Anticommutation bounds for the Kitaev–Ising model on a 14-site fragment of the square lattice

With Pauli matrices X, Y, Z on 14 sites, H is the sum of
ZᵢZⱼ + XᵢXⱼ on i–j = 2–5, 4–7, 6–8, 9–12, 10–11, 13–14
ZᵢZⱼ + YᵢYⱼ on i–j = 1–2, 3–6, 4–5, 8–11, 9–10, 12–13
2ZᵢZⱼ on i–j = 1–4, 2–3, 5–6, 7–9, 10–13, 11–14
Bound its lowest eigenvalue E₀.

Bounds, including those on the stars' eigenvalues, are rounded outwards (lower ones down, upper ones up). Percentages come from the printed bounds.

The 30 terms alone give E₀ ≥ −24×1 − 6×2 = −36. If strings P anticommute in pairs, (Σ cP)² = Σ c². Split H into such groups, and add up their minima:
  X₂X₅ + Y₁Y₂ + 2Z₂Z₃ ≥ −√6
  X₄X₇ + Y₄Y₅ + 2Z₁Z₄ ≥ −√6
  X₆X₈ + Y₃Y₆ + 2Z₅Z₆ ≥ −√6
  X₉X₁₂ + Y₉Y₁₀ + 2Z₇Z₉ ≥ −√6
  X₁₀X₁₁ + Y₈Y₁₁ + 2Z₁₁Z₁₄ ≥ −√6
  X₁₃X₁₄ + Y₁₂Y₁₃ + 2Z₁₀Z₁₃ ≥ −√6
  the 12 terms left, one by one, ≥ −12
So E₀ ≥ −12×1 − 6×√6 ≥ −26.697.

Halving some terms between two groups does better:
  Z₂Z₅ + 0.5Y₁Y₂ ≥ −√1.25
  0.5X₂X₅ + Z₁Z₂ ≥ −√1.25
  0.5X₂X₅ + 0.5Y₁Y₂ + 2Z₂Z₃ ≥ −√4.5
  Z₄Z₇ + 0.5Y₄Y₅ ≥ −√1.25
  0.5X₄X₇ + Z₄Z₅ ≥ −√1.25
  0.5X₄X₇ + 0.5Y₄Y₅ + 2Z₁Z₄ ≥ −√4.5
  Z₆Z₈ + 0.5Y₃Y₆ ≥ −√1.25
  0.5X₆X₈ + Z₃Z₆ ≥ −√1.25
  0.5X₆X₈ + 0.5Y₃Y₆ + 2Z₅Z₆ ≥ −√4.5
  Z₉Z₁₂ + 0.5Y₉Y₁₀ ≥ −√1.25
  0.5X₉X₁₂ + Z₉Z₁₀ ≥ −√1.25
  0.5X₉X₁₂ + 0.5Y₉Y₁₀ + 2Z₇Z₉ ≥ −√4.5
  Z₁₀Z₁₁ + 0.5Y₈Y₁₁ ≥ −√1.25
  0.5X₁₀X₁₁ + Z₈Z₁₁ ≥ −√1.25
  0.5X₁₀X₁₁ + 0.5Y₈Y₁₁ + 2Z₁₁Z₁₄ ≥ −√4.5
  Z₁₃Z₁₄ + 0.5Y₁₂Y₁₃ ≥ −√1.25
  0.5X₁₃X₁₄ + Z₁₂Z₁₃ ≥ −√1.25
  0.5X₁₃X₁₄ + 0.5Y₁₂Y₁₃ + 2Z₁₀Z₁₃ ≥ −√4.5
So E₀ ≥ −12×√1.25 − 6×√4.5 ≥ −26.145.

Or split H into stars, each with half of each of one site's bonds. Their lowest eigenvalues are at least −1.619 for {1,3,7,14}, −2.159 for {2,4,5,6,9,10,11,13} and −1.367 for {8,12}, so E₀ ≥ −26.482.

From above, take a stabilizer state with Z₂Z₅ = Z₄Z₇ = Z₆Z₈ = Z₉Z₁₂ = Z₁₀Z₁₁ = Z₁₃Z₁₄ = Z₁Z₂ = Z₃Z₆ = Z₄Z₅ = Z₈Z₁₁ = Z₉Z₁₀ = Z₁₂Z₁₃ = Z₂Z₃ = −1. Then Z₁Z₄ = Z₂Z₅·Z₁Z₂·Z₄Z₅ = −1, Z₅Z₆ = Z₂Z₅·Z₃Z₆·Z₂Z₃ = −1, Z₇Z₉ = Z₂Z₅·Z₄Z₇·Z₆Z₈·Z₁₀Z₁₁·Z₃Z₆·Z₄Z₅·Z₈Z₁₁·Z₉Z₁₀·Z₂Z₃ = −1, Z₁₀Z₁₃ = Z₉Z₁₂·Z₉Z₁₀·Z₁₂Z₁₃ = −1 and Z₁₁Z₁₄ = Z₉Z₁₂·Z₁₀Z₁₁·Z₁₃Z₁₄·Z₉Z₁₀·Z₁₂Z₁₃ = −1. The other 12 terms average 0, as each anticommutes with one of these (X₂X₅ with Z₁Z₂, X₄X₇ with Z₄Z₅, X₆X₈ with Z₃Z₆, X₉X₁₂ with Z₉Z₁₀, X₁₀X₁₁ with Z₈Z₁₁, X₁₃X₁₄ with Z₁₂Z₁₃, Y₁Y₂ with Z₂Z₅, Y₃Y₆ with Z₆Z₈, …). So E₀ ≤ −6×2 − 12×1 = −24.

A Lanczos vector on 16,384 states certifies E₀ ≤ −25.22718. Relative to that upper bound, the groups are 3.6% off, the stars 5.0% and the stabilizer state 4.9%. A moment bound minimizes ⟨H⟩ requiring only ⟨O†O⟩ ≥ 0, for O in the span of 1 and:
  the 42 single Paulis (183 moments after symmetry): no gain over −36
  the 30 terms, knowing only which anticommute (Lovász): E₀ ≥ −25.915, 2.7% off
  the terms, with their true products (403 moments): E₀ ≥ −25.880, 2.6% off
  + all strings on a site or bond (1776 moments, 2 s): E₀ ≥ −25.434, 0.82% off
  + products of touching terms (3525 moments, 13 s): E₀ ≥ −25.2345, 0.029% off

Uncertified means of each type of term:
term | Lovász | last relaxation | a ground state
ZZ on 2–5, 4–7, 6–8, … | −0.952 | −0.963 | −0.964
XX | −0.306 | −0.207 | −0.204
ZZ on 1–2, 3–6, 4–5, … | −0.952 | −0.962 | −0.963
YY | −0.306 | −0.205 | −0.203
ZZ on 1–4, 2–3, 5–6, … | −0.902 | −0.934 | −0.935